A wire network of five cells at flux 3/8 per square

· · 1 ·
2 3 1 4
1 1 1 5
1 1 · ·

Equal digits mark the unit squares of one cell, and thin wires follow the cells' outlines. With f = 3/8 flux quanta per square, bound the lowest eigenvalue λ of (−i d/ds − a)², where a is the vector potential along a wire and junctions are Kirchhoff. In a superconductor, λ sets the Little–Parks shift of Tc.

Bounds are rounded outwards (lower ones down, upper ones up). Percentages come from the printed bounds.

From the picture's lower left corner, the junctions are at A(1, 3), B(2, 3), C(3, 3), D(0, 2), E(1, 2), F(3, 2), G(4, 2), H(3, 1). A ring of length P whose flux is δ from an integer costs at least (2πδ/P)². Share out each wire's kinetic energy among rings:

cells enclosed | wires | P | flux | level | share | share×level ≥
1 | BC BE CF DE DH FH | 14 | 21/8 | 9π²/3136 | 1/2 | 0.0141
2 | AD AE DE | 4 | 3/8 | 9π²/256 | 1/4 | 0.0867
3 | AB AE BE | 4 | 3/8 | 9π²/256 | 1/4 | 0.0867
4 | CF CG FG | 4 | 3/8 | 9π²/256 | 1/4 | 0.0867
5 | FG FH GH | 4 | 3/8 | 9π²/256 | 1/4 | 0.0867
1, 2, 3 | AB AD BC CF DH FH | 14 | 27/8 | 9π²/3136 | 1/4 | 0.0070
1, 4, 5 | BC BE CG DE DH GH | 16 | 27/8 | 9π²/4096 | 1/4 | 0.0054

No wire's shares may exceed 1 in all, and each wire collects share×level from every ring through it. The phase θ is for later.

wire | cells beside it | ℓ | θ = 2πf∫x dy | share used | cost per probability
AB | 3 | 1 | 0 | 1/2 | 0.0867 + 0.0070 = 0.0937
AD | 2 | 2 | 0 | 1/2 | 0.0867 + 0.0070 = 0.0937
AE | 2, 3 | 1 | −3π/4 | 1/2 | 0.0867 + 0.0867 = 0.1734
BC | 1 | 3 | −3π/4 | 1 | 0.0141 + 0.0070 + 0.0054 = 0.0265
BE | 1, 3 | 2 | −3π/2 | 1 | 0.0141 + 0.0867 + 0.0054 = 0.1062
CF | 1, 4 | 1 | −9π/4 | 1 | 0.0141 + 0.0867 + 0.0070 = 0.1078
CG | 4 | 2 | −3π | 1/2 | 0.0867 + 0.0054 = 0.0921
DE | 1, 2 | 1 | 0 | 1 | 0.0141 + 0.0867 + 0.0054 = 0.1062
DH | 1 | 6 | 3π/2 | 1 | 0.0141 + 0.0070 + 0.0054 = 0.0265
FG | 4, 5 | 1 | 0 | 1/2 | 0.0867 + 0.0867 = 0.1734
FH | 1, 5 | 1 | −9π/4 | 1 | 0.0141 + 0.0867 + 0.0070 = 0.1078
GH | 5 | 2 | −3π | 1/2 | 0.0867 + 0.0054 = 0.0921

The cheapest wire bounds the whole, so λ ≥ 0.0265, set by BC and DH. From above, London's trial state has constant modulus. If its phase winds (3, 0, 0, 0, 0) times around the cells, its loop currents 2πj obey Kirchhoff's equations, with lengths as resistances and winding − flux as the source:

14j₁ − j₂ − 2j₃ − j₄ − j₅ = 3 − 21/8
−j₁ + 4j₂ − j₃ = −3/8
−2j₁ − j₂ + 4j₃ = −3/8
−j₁ + 4j₄ − j₅ = −3/8
−j₁ − j₄ + 4j₅ = −3/8

Thus j = (−15, −94, −97, −93, −93)/704, and Σj×(right side) = 543/2816. Times 4π², over the total length 23, this gives λ ≤ 0.3310. The windings (3, 0, 0, 0, 1) give the next-lowest value, 0.3515.

Solving on each wire gives an exact count. The levels below k² number Σ⌊kℓ/π⌋ plus the negative pivots of the Hermitian matrix with diagonal Σ cot kℓ and off-diagonals −Σexp(iθ)/sin kℓ.

Here every kℓ is below π, so only the pivots count.

k | pivots, A to H | count
0.3783 | 6.09, 2.84, 3.61, 2.22, 2.56, 5.49, 3.25, 0.00039 | 0
0.3784 | 6.09, 2.84, 3.61, 2.22, 2.55, 5.49, 3.25, −0.0048 | 1

The count gives 0.143110 ≤ λ ≤ 0.143187. The rings reach 19% of that upper bound, and London's exceeds it by 131%.

The three methods at this and other fields:

flux f | rings' bound, best shares | λ | London's bound | windings
1/20 | 0.0198 | 0.0320 to 0.0321 | 0.0332 | (0, 0, 0, 0, 0)
1/10 | 0.0120 | 0.0249 to 0.0250 | 0.0255 | (1, 0, 0, 0, 0)
1/5 | 0.0284 | 0.0893 to 0.0894 | 0.102 | (2, 0, 0, 0, 0)
3/10 | 0.0297 | 0.134 to 0.135 | 0.230 | (3, 0, 0, 0, 0)
3/8 | 0.0278 | 0.143110 to 0.143187 | 0.331 | (3, 0, 0, 0, 0)
2/5 | 0.0316 | 0.143 to 0.144 | 0.367 | (3, 1, 0, 0, 0)
1/2 | 0.0494 | 0.145 to 0.146 | 0.367 | (4, 1, 0, 0, 1)